One electron on the bare nuclei of CH₂ClF (SMILES FCCl)

The 5 nuclei of CH₂ClF are fixed by this idealized Z-matrix, in bohr and degrees:
F1
C2 F1 2.55
Cl3 C2 3.35 F1 110
H4 C2 2.05 F1 109 Cl3 −120
H5 C2 2.05 F1 109 Cl3 120
One nonrelativistic electron in ℝ³ has H = −½Δ − Σ Zᵢ/rᵢ in atomic units. We enclose the deepest levels of this ion, CH₂ClF³³⁺.

Bounds are rounded outwards (lower ones down, upper ones up). Percentages come from the printed numbers.

Near a nucleus Z, the other 4 attract by Φ + U₁ + U₂ + …, where the multipole Uₗ has the angular mean square (Mₗrˡ)²/(2l+1), so M₁ is the field. Its 1s level should be near e = −Z²/2 − Φ. Distances are shown rounded, but all sums use them unrounded.
F1: Φ = 6/2.55 + 17/4.85 + 2×1/3.76 ≈ 6.387, so e ≈ −46.887. The fields, 0.92 from C2, 0.72 from Cl3, 0.071 from H4 and 0.071 from H5, combine to M₁ = 1.65; M₂ = 0.456 and M₃ = 0.146.
Cl3: Φ = 9/4.85 + 6/3.35 + 2×1/4.47 ≈ 4.092, so e ≈ −148.592. The fields, 0.53 from C2, 0.38 from F1, 0.050 from H4 and 0.050 from H5, combine to M₁ = 0.971; M₂ = 0.232 and M₃ = 0.057.

Cutting space into disjoint balls and their exterior, with Neumann conditions, lowers every level. For a nucleus alone in a ball of radius d, the slopes of hydrogen's regular s and p solutions at Zd give floors, in units of Z²: Cl (d = 0.9) has its first two levels above −0.501×289 and −0.126×289; F (d = 1.2) has its first two levels above −0.501×81 and −0.136×81; C (d = 0.7) has no level under −0.522×36; H (d = 0.6) has no level under −2.557. In Cl3's ball the others attract by at most Σ Z/(distance − 0.9) ≈ 9/3.95 + 6/2.45 + 2×1/3.57, which rounds up to 5.3. The exterior's potential is harmonic, so it is lowest on some ball's surface. For each ball, here are that attraction, the floors under its first two levels, and the floor under the potential on its surface.
ball | others | first | second | surface
F1 | 9.9 | −50.5 | −21.0 | −17.4
C2 | 12.8 | −31.6 | – | −21.4
Cl3 | 5.3 | −150.1 | −41.8 | −24.2
H4 (the worst H) | 11.8 | −14.4 | – | −13.5
So at most 2 levels lie under ρ = −41.8, set by Cl3's second level, and the ground energy is at least −150.1, against −578 for the united atom. The balls tried give no ρ a full hartree above the 1s levels of C, so those aren't enclosed.

With that count, Temple's lower bound lies about σ²/(−41.8 − e) under the energy of a trial function with variance σ². A plain 1s has σ² ≈ M₁²/Z² + 9M₂²/2Z⁴ + 45M₃²/Z⁶. The factor 1 + Σ Uₗ(1/(lZ²) + r/((l+1)Z)), over l ≤ L, cancels those multipoles and gains about 9M₁²/4Z⁴ + 15M₂²/2Z⁶ + 525M₃²/8Z⁸.
F1: σ² ≈ 1.65²/81 + 0.456²/1458 + 0.146²/11810 ≈ 0.034, and with every remainder bounded it is at most 0.034, costing 0.034/5.09 = 0.0067. Polarizing gains 0.00093 + 2.9×10⁻⁶ + 3.2×10⁻⁸, and leaves σ² ≤ 0.00020, 9.2×10⁻⁶, 6.8×10⁻⁶ for L = 1, 2, 3.
Cl3: σ² ≈ 0.971²/289 + 0.232²/18560 + 0.057²/536390 ≈ 0.0033, and with every remainder bounded it is at most 0.0033, costing 0.0033/107 = 3.1×10⁻⁵. Polarizing gains 2.5×10⁻⁵ + 1.7×10⁻⁸ + 3.1×10⁻¹¹, and leaves σ² ≤ 3.1×10⁻⁶, 1.2×10⁻⁸, 4.7×10⁻⁹ for L = 1, 2, 3.

Lehmann's method treats the 2 functions together: if (H−λ)(H−ρ) is negative on the span of m of them, m levels lie between λ and ρ. Terms between sites are bounded by Cauchy–Schwarz. This and Ritz's upper bounds take 0.1 s of interval arithmetic. The table has each level's enclosure without polarization, its widths before rounding as L grows, and the best enclosure.
level | near | L=0 | widths at L=1, 2, 3 | best | width/Φ
1 | Cl3 | [−148.592181, −148.592149] | 3×10⁻⁸, 1×10⁻¹⁰, 5×10⁻¹¹ | [−148.592175153, −148.592175151] | 5×10⁻⁸%
2 | F1 | [−46.8939, −46.8871] | 4×10⁻⁵, 2×10⁻⁶, 1×10⁻⁶ | [−46.888078, −46.888075] | 5×10⁻⁵%

To more digits F1's e is in [−46.8871372, −46.8871371], so level 2 lies between 0.000937 and 0.000941 below it. The balls' −150.1 was 1.0% too low.